Proving the ground-state spin of a seven-site piece of the square lattice as the repulsion varies

The sites, with one orbital each, lie on a square grid:

 1   2   3   4
 5   6   7

The eight nearest-neighbour bonds are 1–2–3–4, 5–6–7, 1–5, 2–6 and 3–7. The Hamiltonian is H = −Σ tᵢⱼhᵢⱼ + U Σ nᵢ↑nᵢ↓, where hᵢⱼ = Σσ (c†ᵢσ cⱼσ + h.c.) hops along a bond. The hopping tᵢⱼ is −0.3 on the diagonals 1–6, 2–5, 2–7, 3–6 and 4–7, and 1 on the other bonds.

E(S) is the finite model's lowest energy with six electrons and total spin S. Which spin is lowest at each point of 8 ≤ U ≤ 16?

Lower bounds are rounded down, intervals where the spin is proved are rounded inwards, and those that contain a crossing outwards. Percentages come from the printed intervals.

The one-electron levels are −2.030, −1.241, −0.928, −0.207, 0.151, 1.335 and 2.920, so six free electrons close a shell below a gap of 0.721. Values on a grid prove nothing in between, but each E is a minimum of functions linear in U, and so is concave. It therefore lies above the chord through any two lower bounds, between their points, and below the straight line ⟨H(U)⟩ of any one trial state, whose slope is that state's number of doubly occupied sites. The lower bounds below come from verified Cholesky factorizations (the numbers of multiplets are 490 for S = 0 and 588 for S = 1; 0.8 s in all), and the lines from the lowest state at each point, rounded upwards.

U | E(0) ≥ | line above E(0) | E(1) ≥ | line above E(1) | other spins ≥
8 | −3.8262 | −5.1668 + 0.1676U | −3.7336 | −4.8864 + 0.1442U | −3.5195
10 | −3.5540 | −4.6512 + 0.1098U | −3.5016 | −4.4149 + 0.0914U | −3.3556
12 | −3.3724 | −4.2671 + 0.0746U | −3.3536 | −4.0737 + 0.0601U | −3.2493
13.5 | −3.2746 | −4.0407 + 0.0568U | −3.2747 | −3.8958 + 0.0461U | −3.1927
14 | −3.2475 | −3.9749 + 0.052U | −3.2526 | −3.8459 + 0.0424U | −3.1770
16 | −3.1594 | −3.7537 + 0.0372U | −3.1798 | −3.6798 + 0.0313U | −3.1260

The lines above E(1) from U = 14 and 16 meet at U ≈ 14.964, at a height of −3.2114. The nearest rival chord, under E(0), is at −3.2050 there and clears both ends too, so S = 1 on that whole interval. Between U = 14 and 13.5, the chord under E(0) minus the line −3.8459 + 0.0424U above E(1) goes from 0.0048 to −0.0011, which gives S = 1 from 14 down to 13.60. The points were chosen one at a time, each near the middle of a long stretch that was still open. Using every interval's chords and the lines from its two ends, they decide this much:

point added | proved | share of the range left open
8 and 16 | S = 0 on (8, 8.93); S = 1 on (15.63, 16) | 84%
12 | S = 0 on (8, 9.27) and (11.11, 12.58); S = 1 on (15.11, 16) | 55%
14 | S = 0 on (8, 9.27) and (11.11, 12.75); S = 1 on (13.77, 16) | 36%
10 | S = 0 on (8, 12.75); S = 1 on (13.77, 16) | 13%
13.5 | S = 0 on (8, 13.3); S = 1 on (13.6, 16) | 3.8%

The singlet and the triplet cross somewhere in 13.30 ≤ U ≤ 13.60. At U = 13.5 their lines' slopes are 0.0568 and 0.0461, so raising U favours the triplet.